Enclosing the natural occupation numbers of nitrosyl chloride

Nitrosyl chloride, ClNO, lies in the yz plane, with z pointing from N to O and Cl on the +y side. It has Cl–N = 2.00 Å, N–O = 1.14 Å and ∠ClNO = 114°. Ĥ is the Coulomb Hamiltonian of 14 electrons (18 more are frozen) in 10 orbitals: 9a′² 10a′² 11a′² 2a″² 3a″² 12a′² 13a′² of Hartree–Fock (RHF) in cc-pVDZ, and the 3 virtual combinations closest to the STO-3G space. Its rounded integrals define a finite-basis problem, not the continuum one. Energies are in mEh, with totals counted from E(RHF) = −588.713 Eh. The Fock levels are 9a′ −972 (50% on O), 10a′ −774 (60% on O), 11a′ −766 (50% on N), 2a″ −729 (58% on O), 3a″ −451, 12a′ −451, 13a′ −426 (57% on Cl), 4a″ 85 (59% on N), 14a′ 109 (53% on N) and 15a′ 775 (54% on N). Percentages are uncertified weights of orbitals on atoms and, below, of vectors in excitations i → a of the RHF determinant (only the largest are listed).

ψ is the lowest of 2528 ¹A′ states (in Cs), and n₁ ≥ … ≥ n₁₀ are the eigenvalues of its spin-summed one-electron density matrix. Given sharp floors L under its energy and β under the next level, bound them from the energies E and occupations of trial states φ: Ritz vectors in the Hartree–Fock determinant's Krylov spaces. Bounds are rounded outwards. Widths are taken from the printed bounds; other table entries, intermediate steps and diagnostics use unrounded values.

As an exception, sums of occupations come from their rounded bounds. The margin (±) from Weyl's inequality is rounded up.

The second ¹A′ level (60% 3a″ → 4a″), rounded down, is β = 49. A verified Cholesky factorization of Ĥ − β plus a rank-one term proves that only ψ lies below it (this step needs the whole matrix, and is not timed below). A converged Temple bound gives L ≈ −133.562. By Eckart, the angle between φ and ψ has sin²θ ≤ (E − L)/(β − L). Half of any orbital's occupation is a probability, sin²α, and no measurement separates two states by more than their angle, so α moves by at most θ. By min–max this holds for each n_k.

Krylov 4 lies 6.7266 above L, so θ ≤ arcsin √(6.7266/182.562) ≈ 0.1932. Its n₈ = 0.0826 has α = 0.2046, so ψ's lies between 2 sin²(0.2046 − θ) and 2 sin²(0.2046 + θ), in [0.0002, 0.3002]. Its n₇ = 1.9271 has α = 1.3787, so ψ's lies between 2 sin²(1.3787 − θ) and 2, in [1.717, 2]. Weyl's inequality with the trace distance gives only n₈ = 0.0826 ± 0.384, which does not even prove it positive. The last column divides by the uncertified true n₈ = 0.114.
φ | dimension | ms to find φ | E − L | θ ≤ | true θ (uncertified) | n₇ of φ | of ψ | n₈ of φ | of ψ | width/n₈
RHF | 1 | <0.1 | 134 | 1.03 | 0.34 | 2 | [0.536, 2] | 0 | [0, 1.464] | 13
Krylov 2 | 2 | 15 | 32.1 | 0.433 | 0.21 | 1.9630 | [1.418, 2] | 0.0400 | [0, 0.592] | 5.2
Krylov 4 | 4 | 31 | 6.73 | 0.194 | 0.11 | 1.9271 | [1.717, 2] | 0.0826 | [0.0002, 0.3002] | 2.6
Krylov 6 | 6 | 46 | 1.44 | 0.0889 | 0.061 | 1.9221 | [1.839, 1.976] | 0.1016 | [0.038, 0.194] | 1.4
Krylov 8 | 8 | 62 | 0.427 | 0.0484 | 0.039 | 1.9154 | [1.872, 1.950] | 0.1119 | [0.071, 0.161] | 0.79
Krylov 12 | 12 | 95 | 0.0878 | 0.0220 | 0.019 | 1.9120 | [1.893, 1.930] | 0.1158 | [0.096, 0.138] | 0.37
Krylov 16 | 16 | 130 | 0.00842 | 0.00680 | 0.0042 | 1.9136 | [1.907, 1.919] | 0.1148 | [0.108, 0.122] | 0.12

With Krylov 16's θ ≤ 0.00680:
occupation | φ's natural orbital | in φ | α | in ψ
n₁ | 94% 12a′ | 1.9997 | 1.5578 | [1.99922, 1.99993]
n₂ | 96% 9a′ | 1.9943 | 1.5175 | [1.9927, 1.9957]
n₃ | 96% 3a″ | 1.9890 | 1.4966 | [1.9869, 1.9910]
n₄ | 81% 11a′ | 1.9810 | 1.4732 | [1.9782, 1.9836]
n₅ | 82% 10a′ | 1.9718 | 1.4518 | [1.9685, 1.9750]
n₆ | 96% 2a″ | 1.9292 | 1.3816 | [1.924, 1.935]
n₇ | 96% 13a′ | 1.9136 | 1.3614 | [1.907, 1.919]
n₈ | 100% 14a′ | 0.1148 | 0.2419 | [0.108, 0.122]
n₉ | 100% 4a″ | 0.0885 | 0.2120 | [0.083, 0.095]
n₁₀ | 100% 15a′ | 0.0181 | 0.0952 | [0.0155, 0.0208]

The weak occupations, from n₈ on, add up to [0.206, 0.238], while 14 less the others gives [0.200, 0.244]. Between 0.02 and 1.98, a common rule for choosing active orbitals, lie n₅ to n₉, and n₄ and n₁₀ remain undecided. Lowering L by 0.1 would widen n₈ to [0.093, 0.139], by 1 to [0.055, 0.194] and by 10 to [0.0002, 0.4134].

Varying N–O, with new orbitals, Krylov 16 gives:
N–O | E − L | β − L | θ ≤ | n₇ of φ | of ψ | n₈ of φ | of ψ
1.00 Å | 0.00306 | 230 | 0.00365 | 1.9462 (13a′) | [1.9438, 1.9486] | 0.0762 (14a′) | [0.0734, 0.0791]
1.14 Å | 0.00842 | 183 | 0.00680 | 1.9136 (13a′) | [1.907, 1.919] | 0.1148 (14a′) | [0.108, 0.122]
1.30 Å | 0.0146 | 154 | 0.00974 | 1.8893 (2a″) | [1.880, 1.899] | 0.1374 (14a′) | [0.127, 0.148]
1.50 Å | 0.0202 | 137 | 0.0122 | 1.8091 (2a″) | [1.794, 1.824] | 0.2114 (4a″) | [0.196, 0.227]
1.80 Å | 0.437 | 119 | 0.0607 | 1.5567 (3a″) | [1.452, 1.654] | 0.4613 (4a″) | [0.363, 0.568]

So n₈ rises at each step from 1.00 Å to 1.80 Å.